Zero-point energy of ²⁰⁸Pb¹H⁻ from local energies

The ³Σ⁻ state of ²⁰⁸Pb¹H⁻, not rotating and with electron spin ignored, is modelled in cm⁻¹ on the whole line by

H = −28.4 d²/dx² + V, V = 17260y² − 900y³ + 1200y⁴, y = 1 − e⁻ˣ < 1.

Here x = 1.3(r − 1.888) for a bond length r in Å, and the reduced mass 1.003 u gives the kinetic coefficient K = 28.4. V was fitted to CCSD(T)/def2-TZVPPD energies from 1.55 to 2.62 Å (rms error 4 cm⁻¹ about its unrounded minimum) and made to keep a single well outside that range; the rounded numbers define H.

Enclose the lowest eigenvalue E₀, and test the spectroscopic formulas for ²⁰⁸Pb¹H⁻ against it. All claims are about this model, not about experiment.

Bounds, including any figure marked "at least", are rounded outwards (lower ones down, upper ones up). Slacks and percentages come from the printed numbers.

Expanding, V = 17260(x² − 1.052x³ + 0.7311x⁴ + …). Perturbation theory then gives levels Y₀₀ + ωₑ(v + ½) − ωₑxₑ(v + ½)², with ωₑ = 2√(28.4·17260) = 1400.2628, ωₑxₑ = 27.8043 and Dunham's constant Y₀₀ = 0.9087.

A Morse curve D(y − η)² has levels (2v + 1)√(KD)(1 − η) − K(v + ½)². With D = 17120 and η = 0.00032, V minus that curve is about −0.001753 + 10.96y + 140y² − 900y³ + 1200y⁴, which is at least −0.18 (lowest at y = −0.030). So

E₀ ≥ √(28.4·17120)·0.99968 − 28.4/4 − 0.18 ≥ 689.7.

For A = d/dx + W(y), H = K A†A + U with U = V − KW² + K(1 − y)dW/dy, so E₀ ≥ min U. A linear W repeats the Morse comparison. A term wy² in W would cancel the −900y³ at w ≈ −0.642, and keeps U bounded below for |w| < √(1200/28.4) = 6.50. Take

W = −0.5259 + 24.7y − 0.64y²,
U ≈ 693.625 − 0.01534y − 49.32y² − 2.106y³ + 1188y⁴.

U has minima 693.122 at y = −0.143 and 693.105 at y = 0.145, so E₀ ≥ 693.10. That removes 78% of the Morse bound's slack. It is still 0.96 under the best upper bound below, 694.058140. In an uncertified grid solution the discarded K⟨A†A⟩ accounts for 0.0036 cm⁻¹, and the rest is the mean of U above the bound.

From above, take φ = exp(−24.26x − 24.8e⁻ˣ). Integrating by parts, 49.6⟨yⁿ⁺¹⟩ = (1.08 − n)⟨yⁿ⟩ + n⟨yⁿ⁻¹⟩, so ⟨y⟩ = 0.02177, ⟨y²⟩ = 0.02019641, ⟨y³⟩ = 0.0005034 and ⟨y⁴⟩ = 0.0012021. The kinetic energy is 28.4·24.26/2, and

E₀ ≤ ⟨H⟩ ≈ 344.4920 + 348.5900 − 0.4530 + 1.4425, at most 694.072.

The local energy Hφ/φ ≈ 696.04 + 56.35y − 207.1y² − 900y³ + 1200y⁴ has variance σ² = 63.691. Also V ≥ 17180(y − 0.001)² − 2, which puts E₁ above 2027. Temple's inequality, E₀ ≥ ⟨H⟩ − σ²/(E₁ − ⟨H⟩), then lowers ⟨H⟩ by 63.691/(2027 − 694.072) ≈ 0.0478, to E₀ ≥ 694.023.

Now multiply φ by a polynomial F(y). Any positive ψ gives Barta's bound E₀ ≥ min Hψ/ψ, which is the factorization with W = −ψ′/ψ; a linear program chooses F for it. Temple's bound uses the F of lowest energy (Ritz's). Each slack is the distance below 694.058140, relative to the anharmonic shift |E₀ − ωₑ/2| = 6.07.

degree ≤ | Barta | slack | Temple | slack | Ritz (upper) | time
0 | 611.9 | 1350% | 694.023 | 0.58% | 694.072 | 200 ms
2 | 683.2 | 179% | 694.023 | 0.58% | 694.072 | 400 ms
4 | 693.63 | 7.1% | 694.058115 | 0.00041% | 694.058144 | 500 ms
6 | 694.0545 | 0.060% | 694.058139 | 1.6×10⁻⁵% | 694.058140 | 700 ms
8 | 694.05733 | 0.013% | 694.058139 | 1.6×10⁻⁵% | 694.058140 | 1.1 s

Barta's certificate for degree ≤ 4 is F = 1 − 0.01375y + 0.0392y² + 0.2445y³ + 0.067y⁴. Its local energy dips to 693.631 at y = −0.148 and 693.632 at y = 0.134, while φ has an rms width of 0.14 in y. Sturm's theorem shows that neither F nor (H − 693.63)(Fφ)/φ has a root with y ≤ 1.

Barta's bound passes Temple's for φ alone at degree 6. For ²⁰⁸Pb¹H⁻ the best enclosure is 694.058139 ≤ E₀ ≤ 694.058140 cm⁻¹. Hence ωₑ/2 = 700.13 is too high by at least 6.0, ωₑ/2 − ωₑxₑ/4 = 693.180 is too low by at least 0.87 and ωₑ/2 − ωₑxₑ/4 + Y₀₀ = 694.0890 is too high by at least 0.030.

Gaps and ratios use the printed bounds unless stated. Intermediate decimals and uncertified values are each rounded from full precision. The final lower bound is the table's at degree 6, and the worked certificates are lower rungs.